CF₃ torsion in trifluoroacetic acid: the A–E splitting

The CF₃ group of trifluoroacetic acid (SMILES O=C(O)C(F)(F)F), with the dihedral O–C–O–H near 0°, turns about its C–C bond. In cm⁻¹, on 2π-periodic functions,

H = −0.59 d²/dφ² + V, V = 206(1 − cos 3φ)/2 − 9(1 − cos 6φ)/2.

V was fitted to MP2/def2-TZVP energies along a relaxed scan, and F = 0.59 comes from the reduced moment of inertia; the rounded numbers define H.

H mixes the waves exp(imφ) only within a class of m modulo 3. Let E_A and E_E be the lowest levels for m ≡ 0 and m ≡ 1, and bound δ = E_E − E_A. All claims are about this model, not about experiment.

Bounds, including derived ones, are rounded outwards (lower ones down, upper ones up). Widths, ratios and the difference of two Ritz values come from the printed numbers.

With c = cos 3φ, V = 94 − 103c + 9c² ≥ 0. The positive function exp(bc) has local energy Hψ/ψ = V + 5.31(bc − b²(1 − c²)). At b = 2.73 that is 54.4251 − 88.5037c + 48.5749c², least at c = 0.911, so by Barta's inequality both levels are at least 14.111.

In plane waves the diagonal is 0.59m² + 98.5, and m is coupled to m ± 3 by −51.5 and to m ± 6 by 2.25. For E_E keep the 7 waves m = −8, −5, −2, 1, 4, 7, 10, whose diagonal entries are 136.26, 113.25, 100.86, 99.09, 107.94, 127.41, 157.5. The lowest eigenvector of this block is about (0.135, 0.341, 0.540, 0.580, 0.429, 0.219, 0.072), and gives E_E ≤ 15.27.

Since V ≥ 0 and E_E ≤ 15.3, on the omitted waves H − E_E is at least the diagonal matrix 0.59m² − 15.3, which is 56.09 at m = −11, 84.41 at m = 13, 100.34 at m = −14 and 135.74 at m = 16, and larger beyond. Eliminating them (a Schur complement) therefore takes at most Σₘ H_am H_mb/(0.59m² − 15.3) from the block, as a matrix in a and b. The corners lose 51.5²/56.09 + 2.25²/100.34 = 47.336 at m = −8 and 51.5²/84.41 + 2.25²/135.74 = 31.458 at m = 10; the off-diagonal entries beside them lose −2.07 and −1.37, and the diagonal loses 0.0903 at m = −5 and 0.0600 at m = 7. With 13.85 subtracted from its diagonal, the lowered block has the positive pivots 75.07, 66.76, 49.47, 35.00, 24.73, 18.89, 1.3. So E_E ≥ 13.85.

Keeping more waves of least |m| in each class gives (fewer than 3 do not bound δ, and are left out):

waves | E_A | E_E | δ | width/final δ | time
3 | ≤ 29.4 | ≤ 29.9 | no bound | – | 3 ms
5 | [−4, 18] | [−38, 18] | [−56, 22] | 7.9×10⁹ | 20 ms
7 | [14.304, 15.183] | [13.85, 15.27] | [−1.4, 1.0] | 2.4×10⁸ | 30 ms
9 | [14.861, 14.898] | [14.847, 14.908] | [−0.051, 0.047] | 1.0×10⁷ | 50 ms
11 | [14.87849, 14.87942] | [14.8781, 14.8800] | [−0.0014, 0.0016] | 300000 | 80 ms
13 | [14.878826, 14.878839] | [14.878820, 14.878851] | [−1.9×10⁻⁵, 2.5×10⁻⁵] | 4500 | 100 ms
15 | [14.878830044, 14.878830121] | [14.87883001, 14.87883025] | [−1.2×10⁻⁷, 2.1×10⁻⁷] | 34 | 100 ms
17 | [14.87883006294, 14.87883006309] | [14.87883007266, 14.87883007337] | [0.957×10⁻⁸, 1.043×10⁻⁸] | 0.087 | 200 ms
19 | [14.878830062974717, 14.878830062974730] | [14.87883007281386, 14.87883007281402] | [9.83913×10⁻⁹, 9.83931×10⁻⁹] | 1.8×10⁻⁵ | 200 ms

With 3 waves the omitted floor, 21.24 at |m| = 6, is not above the rounded upper bound 29.4, so E_A has no Schur bound. Barta's bound misses E_A by 0.77, or 7.8×10⁷ times δ, and the Schur bound overtakes it with 7 waves. The two levels' brackets separate with 17 waves. The difference of two Ritz values is no bound: with 15 waves it is 1.3×10⁻⁷. For trifluoroacetic acid the splitting is 294.96 to 294.98 Hz, 1.67×10⁻⁸ of the free rotor's value 0.59 cm⁻¹.

Changing one thing at a time:

change | waves | E_A | δ | lower end/9.83913×10⁻⁹
cos 6φ term dropped | 23 | [16.197, 16.198] | [5.76488×10⁻⁹, 5.76490×10⁻⁹] | 0.586
coefficient 206 lowered to 180 | 19 | [13.714, 13.715] | [4.616×10⁻⁸, 4.617×10⁻⁸] | 4.69
coefficient 206 raised to 240 | 21 | [16.282, 16.283] | [1.489×10⁻⁹, 1.491×10⁻⁹] | 0.151

Without the term in cos 6φ H is Mathieu's operator with q = 206/5.31 ≈ 38.7947. The deep-well formula 31.86·√(2/π)·q^(3/4)·exp(−4√q) gives 5.980×10⁻⁹, which is 1.04 times the certified 5.76488×10⁻⁹.

Gaps and ratios use the printed bounds unless stated. Intermediate decimals and uncertified values are each rounded from full precision. The final splitting is the row with 19 waves.